Relaxation rate of a facilitated spin chain with a softened constraint

In equilibrium the sites of an infinite chain independently hold 0 or 1, with probabilities 1/5 and 4/5. Site i is redrawn at rate 1 if at least one of the sets {i + 1} and {i + 3} holds only 1's, and at rate 1/10 otherwise. Bound the generator's gap Δ.

All bounds are rounded outwards (lower ones down, upper ones up). The percentage width comes from the printed bounds, as does the percentage after “at least”, which is rounded down.

Minus the generator is H = Σhᵢ, where hᵢ = g(1 − average over site i), and the rate g depends on the context, which is written with a dot for that site. Comparison with independent sites gives Δ ≥ 1/10.

On 2 free sites (in parentheses) between fixed ones, the nonzero blocks of H are
(00,01,10,11)000: [[8,−4,−4,0], [−1,41,0,−40], [−1,0,5,−4], [0,−10,−1,11]]/50, characteristic polynomial x(10x − 1)(500x² − 600x + 91), eigenvalues 0, 1/10, (30 − √445)/50, (30 + √445)/50
(00,01,10,11)001 (and 2 more with this spectrum): [[44,−40,−4,0], [−10,50,0,−40], [−1,0,41,−40], [0,−10,−10,20]]/50, characteristic polynomial x(x − 1)(50x² − 105x + 46), eigenvalues 0, (21 − √73)/20, 1, (21 + √73)/20
(00,01,10,11)010: [[44,−4,−40,0], [−1,41,0,−40], [−10,0,14,−4], [0,−10,−1,11]]/50, eigenvalues 0, 1/10, 1, 11/10
(00,01,10,11)011 (and 2 more with this spectrum): [[8,−4,−4,0], [−1,5,0,−4], [−1,0,5,−4], [0,−1,−1,2]]/5, eigenvalues 0, 1 (×2), 2

On 3 free sites, the slowest blocks of H are
(000,001,010,011,100,101,110,111)000: [[12,−4,−4,0,−4,0,0,0], [−1,45,0,−40,0,−4,0,0], [−1,0,45,−4,0,0,−40,0], [0,−10,−1,51,0,0,0,−40], [−1,0,0,0,9,−4,−4,0], [0,−1,0,0,−1,42,0,−40], [0,0,−10,0,−1,0,15,−4], [0,0,0,−10,0,−10,−1,21]]/50, characteristic polynomial x(10x − 1)(10x − 11)(500x² − 600x + 91)(12500x³ − 30000x² + 18925x − 3081), eigenvalues 0, 1/10, (30 − √445)/50, 0.255, 0.645, …
(000,001,010,011,100,101,110,111)010: [[48,−4,−40,0,−4,0,0,0], [−1,45,0,−40,0,−4,0,0], [−10,0,54,−4,0,0,−40,0], [0,−10,−1,51,0,0,0,−40], [−1,0,0,0,45,−4,−40,0], [0,−1,0,0,−1,42,0,−40], [0,0,−10,0,−10,0,24,−4], [0,0,0,−10,0,−10,−1,21]]/50, characteristic polynomial x(10x − 1)(x − 1)(10x − 11)(50x² − 105x + 46)(50x² − 115x + 57), eigenvalues 0, 1/10, (21 − √73)/20, (23 − √73)/20, 1, …

A short certificate, checked exactly, is M = 0.05{h₂,h₃} + 0.95{h₃,h₄} + 0.1{h₁,h₃} + 0.9{h₂,h₄} + {h₁,h₄} + ΣᵢΣ_P aᵢ(P) g(P) Pᵢ ≥ 0, where h = Σg(P) P, with one projector P for each context:
context | g | a₁, a₂, a₃, a₄ | g − Σa
·000 | 1/10 | −0.2, −0.1, −0.1, 0.01 | 0.49
·001 | 1 | 1.6, −1.1, −0.1, 0.11 | 0.49
·010 | 1/10 | −0.4, −0.8, 0.8, 0.01 | 0.49
·011 | 1 | 0.1, 1.2, −0.8, 0.01 | 0.49
·100 | 1 | −0.13, −0.01, 0.6, 0.05 | 0.49
·101 | 1 | 0, 0.05, 0.4, 0.06 | 0.49
·110 | 1 | −0.06, 0.15, 0.4, 0.02 | 0.49
·111 | 1 | 0.1, −0.05, 0.45, 0.01 | 0.49
The anticommutators have total weight 1 at each distance up to 3, as in H², and farther terms commute and have products ≥ 0. So the translates of M add up to at most H² − 0.49H, and Δ ≥ 0.49.

Upper bounds. A test function Σₓe^(ikx)uₓ gives Δ ≤ f/S, its Dirichlet form over its variance, per site. Below, [w] is 1 where the string w occurs and 0 elsewhere. For u = [0] at k = 0, f sums probability × rate × |change|² over one direction of each move that contributes: (1→0)000 4/625 × 1/50 × 1; (1→0)001 16/625 × 1/5 × 1; (1→0)010 16/625 × 1/50 × 1; (1→0)011 64/625 × 1/5 × 1; (1→0)1 16/25 × 1/5 × 1. S is the Fourier sum of the covariances at all distances, and both come from unrounded values. The best few distinct bounds from each length of string, with k the best multiple of π/2 or π/3 for each u:
u | mean | covariance at distance 0, 1, … | k | S | f | Δ ≤
[0] | 1/5 | 4/25 | 0 | 4/25 | 482/3125 | 241/250
[10] | 4/25 | 84/625, −16/625 | π | 116/625 | 0.192 | 1.04
[11] | 16/25 | 144/625, 64/625 | 0 | 272/625 | 7128/15625 | 891/850
[101] | 16/125 | 0.112, −256/15625, 64/15625 | π | 0.153 | 0.155 | 1.02
[111] | 64/125 | 0.250, 0.147, 0.0655 | 0 | 2112/3125 | 0.762 | 1.13
[1111] | 256/625 | 0.242, 0.160, 0.0944, 0.0419 | 0 | 0.834 | 1.01 | 1.22
[11111] | 1024/3125 | 0.220, 0.155, 0.102, 0.0604, … | 0 | 0.9090 | 1.184 | 1.31
[111111] | 0.262 | 0.193, 0.141, 0.0991, 0.0655, … | 0 | 0.916 | 1.28 | 1.40
Optimizing u on 2, 3, 7, 9 sites (2, 4, 64, 256 parameters, 0.3 s) gives Δ ≤ 0.958, 0.958, 0.915, 0.915.

Lower bounds. Let εₘ be the least nonzero level of m consecutive terms with the worst fixed boundary. Terms more than 3 apart commute, so their products are ≥ 0, and ‖h‖ ≤ 1. Squaring the block and adding its translates, as Knabe did, then gives Δ ≥ (mεₘ − 3²)/(m − 3), which no length below makes positive. More flexibly, a semidefinite program makes Σᵢⱼhᵢhⱼ/(m − |i − j|) − γΣhᵢ/m + Y⊗1 − 1⊗Y ≥ 0 on the block, where Y acts on the excited states of m − 1 terms, within each class of strings that they connect. Over all translates Y cancels and only distant products are missing, so H² ≥ γH and Δ ≥ γ.
m | largest matrix | εₘ ≥ | that boundary | unknowns in Y | γ | seconds
4 | 16 | 1/10 | …000 | 224 | 0.541 | 0.07
5 | 32 | 1/10 | …000 | 960 | 0.698 | 0.4
6 | 64 | 1/10 | …000 | 3968 | 0.850 | 13
7 | 128 | 0.099999 | …000 | – | not run | 0.06
8 | 256 | 0.099999 | …000 | – | not run | 0.4

What mattered at m = 5. Each version of that inequality is limited by a worst block state (uncertified), whose products at distance 0, 1, … add up to about the best γ, in units of its energy. With Y = 0 it has ≈0, ≈0, ≈0, ≈0, 100% of its energy on successive terms (averaged over degenerate states), whereas Y forces equal shares.
version | % of its energy in the leading contexts | products by distance | γ
Y = 0 | ·000: 50, ·010: 50 | 0.1000, ≈0, ≈0, ≈0, ≈0 | 0.0999
no products beyond distance 3 | ·000: 97, ·100: 1, ·001: 1, the rest: 1 | 0.128, 0.126, 0.164, 0.130 | 0.547
full | ·000: 95, ·100: 2, ·001: 2, the rest: 1 | 0.145, 0.117, 0.165, 0.123, 0.149 | 0.698

So 0.850 ≤ Δ ≤ 0.915, a width of 7.1% of the upper bound. The level ε₈ ≤ 0.100001, with ≈0, ≈0, ≈0, ≈0, ≈0, ≈0, ≈0, 100% of its energy on successive terms (averaged over its degenerate states), lies at least 88% below Δ: the ends put it inside the bulk gap.